17 particles with the Riesz repulsion 1/r⁹ in a periodic 3D cell

17 identical classical particles lie in a periodic cell of volume 17, which is the primitive cell of an fcc lattice. They and their images interact by v(r) = 1/r⁹. Enclose e₀, the least value of the energy per particle e.

Bounds are rounded outwards (lower ones down, upper ones up). Gaps come from the printed bounds.

The edges are 2.886, 2.886, 2.886, and the wave exp(2πik·x) with indices (n₁ n₂ n₃) has k² = q/16.66, where q = 3n₁² + 3n₂² + 3n₃² − 2n₁n₂ − 2n₁n₃ − 2n₂n₃. Take Ewald's split v = s + w with s = ∫ exp(−τr²) τ^(7/2) dτ/Γ(9/2) over τ > π, and let a hat denote the Fourier transform. Then e = b + ½ Σ s(r) + ½ Σ m ŵ(k). The first sum is over a particle's partners and images, averaged over particles, and the second over k ≠ 0, with m = |Σ exp(2πik·x)|²/289. The constant is b = [ŵ(0) − w(0)]/2 = 0.8246. Both sums are nonnegative, so e₀ ≥ 0.82.

A Bravais lattice fits if its reciprocal basis has integer indices with determinant ±17. The best found are:
basis | q | first three r (partners) | ½ Σ s | ½ Σ m ŵ | e, at most
(1 −1 −2) (2 −1 1) (1 3 1) | 20, 20, 19 | 1.004 (2), 1.1 (2), 1.113 (2) | 1.408 | 0.242 | 2.475
(1 0 2) (3 2 1) (0 3 1) | 11, 20, 24 | 0.882 (2), 0.945 (2), 1.139 (2) | 4.12 | 0.43 | 5.38
(1 0 2) (2 3 2) (2 −1 −1) | 11, 19, 24 | 0.849 (2), 0.975 (2), 1.164 (2) | 4.937 | 0.446 | 6.21
(1 0 2) (2 −1 0) (3 3 1) | 11, 19, 27 | 0.814 (2), 1.033 (2), 1.139 (2) | 6.44 | 0.46 | 7.73
The best of 304 numerical descents is lower by 0.017. A particle's nearest partners average 6.24 at 1.02–1.12, 0.24 at 1.15, 0.71 at 1.16–1.17, 3.06 at 1.19–1.23, 0.59 at 1.24–1.25 and 0.94 at 1.26–1.28, and its verified energy gives e₀ ≤ 2.458.

Following Delsarte and Yudin, move a function g(x) = Σ g_k cos(2πk·x)/17 from the first sum to the second. Both stay nonnegative if g lies below s summed over images and g_k ≥ −ŵ(k), and the bound rises by [g₀ − g(0)]/2. Linear programs find g, and Taylor bounds on boxes prove the inequality. Gaps are relative to the 1.63 between b and the upper bound. Unused waves have g_k = 0, so their ½ Σ m ŵ is dropped, which is listed for the best trial on the same scale. The relaxed (dual) optimum can give an unused wave an impossible m ≤ −0.002, and the first with k² < 5.5 is named.
q up to | waves | lower bound | gap | dropped | violated | seconds
4 | 14 | 1.28 | 72% | 15% | m(2 1 1) = −0.22 | 0.2
12 | 58 | 1.851 | 37% | 15% | m(2 2 0) = −0.23 | 0.3
20 | 112 | 2.028 | 26% | 2.5% | m(4 2 2) = −0.0061 | 0.3
40 | 282 | 2.163 | 18% | under 0.1% | m(4 4 3) = −0.048 | 0.8
59 | 530 | 2.192 | 16% | under 0.1% | m(5 5 5) = −0.12 | 1.9
80 | 748 | 2.194 | 16% | under 0.1% | m(6 5 4) = −0.0029 | 3.4
So 2.194 ≤ e₀ ≤ 2.458.

Some waves of the best certificate, with m averaged over those related by symmetry (uncertified; 0 means zero within the solvers' tolerance):
indices | number | q | k | ŵ | ŵ + g_k | m, relaxed | m, trial
(1 1 1) | 8 | 3 | 0.424 | 2.25 | 7.28 | 0 | 9×10⁻⁶
(1 1 0) | 6 | 4 | 0.490 | 1.75 | 5.81 | 0 | 3×10⁻⁵
(2 1 1) | 12 | 8 | 0.693 | 0.676 | 2.20 | 0 | 0.0002
(2 2 1) | 24 | 11 | 0.813 | 0.340 | 0.930 | 0 | 0.0013
(2 2 2) | 8 | 12 | 0.849 | 0.271 | 0.617 | 0 | 0.00034
(2 2 0) | 6 | 16 | 0.980 | 0.112 | 0.071 | 0 | 0.040
(3 2 2) | 24 | 19 | 1.068 | 0.0580 | 0 | 0.083 | 0.11
(3 2 1) | 24 | 20 | 1.096 | 0.0467 | 0 | 0.21 | 0.19
(3 3 2) | 24 | 24 | 1.200 | 0.0198 | 0 | 0.17 | 0.13
(3 3 1) | 24 | 27 | 1.273 | 0.0105 | 0 | 0.075 | 0.064
(3 3 3) | 8 | 27 | 1.273 | 0.0105 | 0 | 0.029 | 0.0034
(5 3 3) | 24 | 51 | 1.750 | 7.40×10⁻⁵ | 0.023 | 0 | 0.060
Over all waves, and from unrounded values, the trial's ½ Σ (ŵ + g_k) m is 31% of the gap, with 6% from (5 3 3), and its pairs' s − g is the rest.

The infinite fcc crystal has e = 2.208. That lies within the enclosure, so no frustration is proved.